Sharing out the kinetic energy in He₄H₂⁹⁺ as a piece of the body-centred cubic lattice

Nuclei 1–6, of charges 1, 2, 2, 2, 2, 1, are fixed at (0,0,0), (0,0,2), (0,0,4), (1,1,1), (1,1,3) and (1,1,5), in units of 0.8/√3. An electron in ℝ³, at distances r₁, …, r₆ from them, has H = −½Δ − 1/r₁ − 2/r₂ − 2/r₃ − 2/r₄ − 2/r₅ − 1/r₆ in atomic units. How well do fragments of fewer than 6 nuclei bound its ground energy E from below?

Bounds are rounded outwards (lower ones down, upper ones up). Gaps, and the percentages of them closed, come from the printed bounds.

The point group C₂h makes the sites within {1,6}, {2,5} and {3,4} equivalent. The distances are
site | to 1 | to 2 | to 3 | to 4 | to 5 | to 6
1 | 0 | 0.924 | 1.85 | 0.8 | 1.53 | 2.4
2 | 0.924 | 0 | 0.924 | 0.8 | 0.8 | 1.53
3 | 1.85 | 0.924 | 0 | 1.53 | 0.8 | 0.8

If H is an average of Hamiltonians with charges on fewer sites, E is at least the average of their ground energies, since H's ground state is a trial state for each of these fragments. If each fragment's weight is shared among its images under C₂h, it's enough to match the total charges 2 on {1,6}, 4 on {2,5} and 4 on {3,4}. Single atoms do best with charge 10 each and the weights 1/5, 2/5 and 2/5, which gives E ≥ −50. For more sites, a search with linear programs picks weights, and charges in steps of 0.5. Beyond pairs it skips some sets of sites, favouring the most spread out. Pairs are certified in spheroidal coordinates, larger fragments by Birman–Schwinger.

With nearest-neighbour pairs:
−½Δ − 5/r₁ − 5/r₄ (sites 0.8 apart) ≥ −19.91, weight 2/5
−½Δ − 5/r₂ − 5/r₄ (sites 0.8 apart) ≥ −19.91, weight 2/5
−½Δ − 5/r₂ − 5/r₅ (sites 0.8 apart) ≥ −19.91, weight 1/5
The charges add up: (2/5)(5) = 2 on {1,6}; (2/5)(5) + (1/5)(10) = 4 on {2,5}; (2/5)(5) + (2/5)(5) = 4 on {3,4}. So E ≥ −(2/5)(19.91) − (2/5)(19.91) − (1/5)(19.91) ≥ −19.91.

With all pairs:
−½Δ − 5/r₁ − 5/r₅ (sites 1.53 apart) ≥ −15.85, weight 2/5
−½Δ − 5/r₂ − 5/r₅ (sites 0.8 apart) ≥ −19.91, weight 1/5
−½Δ − 5/r₃ − 5/r₄ (sites 1.53 apart) ≥ −15.85, weight 2/5
The charges add up: (2/5)(5) = 2 on {1,6}; (2/5)(5) + (1/5)(10) = 4 on {2,5}; (2/5)(10) = 4 on {3,4}. So E ≥ −(2/5)(15.85) − (1/5)(19.91) − (2/5)(15.85) ≥ −16.67.

With triples:
−½Δ − 3.5/r₁ − 3/r₂ − 3.5/r₅ (sites 0.924, 1.53, 0.8 apart) ≥ −13.54, weight 38/147
−½Δ − 3.5/r₁ − 2.5/r₃ − 3/r₅ (sites 1.85, 1.53, 0.8 apart) ≥ −10.35, weight 2/21
−½Δ − 4/r₁ − 3/r₃ − 3.5/r₅ ≥ −13.01, weight 4/21
−½Δ − 3/r₂ − 3.5/r₃ − 3.5/r₄ (sites 0.924, 0.8, 1.53 apart) ≥ −13.54, weight 67/147
The charges add up: (38/147)(3.5) + (2/21)(3.5) + (4/21)(4) = 2 on {1,6}; (38/147)(6.5) + (2/21)(3) + (4/21)(3.5) + (67/147)(3) = 4 on {2,5}; (2/21)(2.5) + (4/21)(3) + (67/147)(7) = 4 on {3,4}. So E ≥ −(38/147)(13.54) − (2/21)(10.35) − (4/21)(13.01) − (67/147)(13.54) ≥ −13.14.

With quadruples:
−½Δ − 2.5/r₁ − 2.5/r₂ − 2.5/r₃ − 2.5/r₅ (sites 0.924, 1.85, 1.53, 0.924, 0.8, 0.8 apart) ≥ −12.38, weight 10/19
−½Δ − 2.5/r₁ − 3/r₂ − 3/r₃ − 3/r₅ ≥ −15.31, weight 1/19
−½Δ − 1/r₁ − 3/r₃ − 3/r₄ − 2.5/r₅ (sites 1.85, 0.8, 1.53, 1.53, 0.8, 0.924 apart) ≥ −11.54, weight 3/19
−½Δ − 1.5/r₁ − 3/r₃ − 3/r₄ − 2.5/r₅ ≥ −11.96, weight 5/19
The charges add up: (10/19)(2.5) + (1/19)(2.5) + (3/19)(1) + (5/19)(1.5) = 2 on {1,6}; (10/19)(5) + (1/19)(6) + (3/19)(2.5) + (5/19)(2.5) = 4 on {2,5}; (10/19)(2.5) + (1/19)(3) + (3/19)(6) + (5/19)(6) = 4 on {3,4}. So E ≥ −(10/19)(12.38) − (1/19)(15.31) − (3/19)(11.54) − (5/19)(11.96) ≥ −12.30.

All 6 nuclei together, with 12 Sturmian shells each, give −11.639 ≤ E ≤ −11.622 in 2.0 s. Gaps are measured from −11.622.
fragments | site sets tried | lower | gap/(−E) | previous gap closed | added time
atoms | 3 | −50 | 330% | – | –
nearest-neighbour pairs | 3 | −19.91 | 71% | 78% | 0.1 s
all pairs | 9 | −16.67 | 43% | 39% | 0.6 s
triples | 8 | −13.14 | 13% | 70% | 14 s
quadruples | 8 | −12.30 | 5.8% | 55% | 39 s

By weight, the chosen pairs are 1.38 apart, against 1.23 over all 15 pairs. Searching again without one pair and its equivalents takes −16.67 to −17.44 for {3,4}, −17.23 for {1,5} and −16.99 for {2,5}. The pair bound lets each fragment choose its own state, with these uncertified moments:
state | ⟨−½Δ⟩ | ⟨1/r⟩ at 1,6 | ⟨1/r⟩ at 2,5 | ⟨1/r⟩ at 3,4
{1,5}, charges 5, 5 | 12.1 | 2.79 | 2.79 | –
{2,5}, charges 5, 5 | 11.0 | – | 3.09 | –
{3,4}, charges 5, 5 | 12.1 | – | – | 2.79
all 6 | 3.2 | 0.873 | 1.92 | 1.36
On average they pay 11.9 of kinetic energy for 28.6 of attraction, where the real state pays 3.2 for 14.8.

The nuclei repel by at least 40.79, so the −19.91 from nearest-neighbour pairs, unlike the atoms' bound, puts this geometry above −2, the energy of He⁺ and 5 distant bare nuclei.